A strict-correlation bound on the ground state of five electrons hopping on 12 sites of a triangular lattice

A finite lattice model has five spin-polarized electrons, at most one per site. Along two unit vectors at 60°, the sites are A (1,0), B (2,0), C (4,0), D (0,1), E (2,1), F (3,1), G (4,1), H (1,2), J (2,2), K (3,2), L (1,3), M (2,3):

   A B   C
  D   E F G
     H J K
      L M

The Coulomb pair energy 36/r is rounded to w = 36, 21, 18, 14, 12, 10, 10, 9 at squared distances r² = 1, 3, 4, 7, 9, 12, 13, 16. A uniform field, adding 7 per unit of the first coordinate, gives the rounded site energies v = A 7, B 14, C 28, D 0, E 14, F 21, G 28, H 7, J 14, K 21, L 7, M 14. With n_i counting the particles on site i, the Hamiltonian is Ĥ = T + Σ v_i n_i + W, where W is the total repulsion and T hops with amplitude −t = −2 along the bonds AB, AD, BE, CF, CG, EF, EH, EJ, FG, FJ, FK, GK, HJ, HL, JK, JL, JM, KM, LM. E₀ is its lowest eigenvalue.

Bounds are rounded outwards (lower ones down, upper ones up). Gaps come from the printed numbers.

The pair energies are
   B  C  D  E  F  G  H  J  K  L  M
A 36 12 36 21 14 10 18 14 10 12 10
B    18 21 36 21 14 21 18 14 14 12
C       10 21 36 36 14 18 21 12 14
D          18 12  9 21 14 10 14 10
E             36 18 36 36 21 21 18
F                36 21 36 36 18 21
G                   14 21 36 14 18
H                      36 18 36 21
J                         36 36 36
K                            21 36
L                               36

Upper bounds. Without hopping, the best configuration (list of occupied sites) is ACDKL, with repulsion 12 + 36 + 10 + 12 + 10 + 21 + 12 + 10 + 14 + 21 = 158 and site energy 63, so E₀ ≤ 221. A trial vector from diagonalizing 792 states gives E₀ ≤ 214.83, with ⟨n⟩ = A 0.72, B 0.28, C 0.68, D 1.00, E 0.01, F 0.04, G 0.27, H 0.40, J 0.03, K 0.19, L 0.57, M 0.79 (rounding makes them total 4.98). Gaps are relative to the 6.17 that hopping gains.

Lower bounds. For any potential u, Ĥ = (T + Σ (v_i + u_i) n_i) + (W − Σ u_i n_i). The first part describes free fermions, and is at least the sum of its lowest filled levels, which are rounded down here. The second is classical, and is at least its minimum over the 792 configurations.
1. Take u = 0. The filled levels sum to −0.56 + 3.30 + 6.95 + 8.24 + 11.13 = 29.06. The classical minimum is 155, at BCDKL. So E₀ ≥ 184.06 (gap 499%).
2. Take u = −v, which leaves bare hopping. The filled levels sum to −7.83 − 4.13 − 3.28 − 2.05 − 0.61 = −17.90. The classical minimum is 158 + 63 = 221, at ACDKL. So E₀ ≥ 203.10 (gap 190%).
3. Take the mean field of the trial occupations, Σ_{j≠i} w_ij ⟨n_j⟩, rounded and shifted: u = (19, 30, 0, 5, 46, 43, 18, 33, 56, 32, 24, 10). The filled levels sum to 4.81 + 23.17 + 25.96 + 27.64 + 31.01 = 112.59. The classical minimum is 203 − 163 = 40, at AEGJL. So E₀ ≥ 152.59 (gap 1009%).
4. Maximize over u, which is Kohn–Sham theory with the strictly correlated functional, and round: u = (19.5, 14, 0, 10, 22.5, 18, 0.5, 21.5, 28, 8, 20, 14.5). The filled levels sum to 9.75 + 23.34 + 24.99 + 25.15 + 27.35 = 110.58. The classical minimum is 166 − 65.5 = 100.5, at ACDHM (tied with ACDJL, ACDKL, ACELM, ADEGL, ADFHM and BDGHM). So E₀ ≥ 211.08 (gap 61%).

Before u is rounded, mixtures of the free ground states and of the classical minima share one density, A 0.62, B 0.38, C 0.52, D 1.00, E 0.04, F 0.06, G 0.42, H 0.46, J 0.05, K 0.45, L 0.54, M 0.47 (uncertified; rounding makes them total 5.01). The determinant of the filled levels is itself a trial state, with energy at most 220.4. The gap of 3.75 has two sources: the trial vector lies 1.92 above step 4's sum of levels and 1.83 above its classical minimum. Eight of the vector's likeliest configurations are
configuration | repulsion W | Σu | W − Σu above its minimum | probability
ACDLM | 166 | 64 | 1.5 | 0.189
ACDHM | 166 | 65.5 | 0 | 0.160
ACDKL | 158 | 57.5 | 0 | 0.122
ADGHM | 167 | 66 | 0.5 | 0.095
BCDLM | 161 | 58.5 | 2 | 0.075
ADGLM | 169 | 64.5 | 4 | 0.061
BCDHM | 162 | 60 | 1.5 | 0.053
BDGHM | 161 | 60.5 | 0 | 0.048

Changing the hopping, with u optimized anew and each gap relative to that hopping's gain:
t | E₀ ≥, with u = 0 | E₀ ≥, best u | E₀ ≤ | gap
1 | 187.7 | 217.11 | 219.13 | 108%
2 | 184.0 | 211.08 | 214.83 | 61%
8 | 143.8 | 166.67 | 175.40 | 19%
20 | 42.1 | 65.19 | 77.86 | 8.9%
80 | −490.5 | −465.40 | −448.87 | 2.5%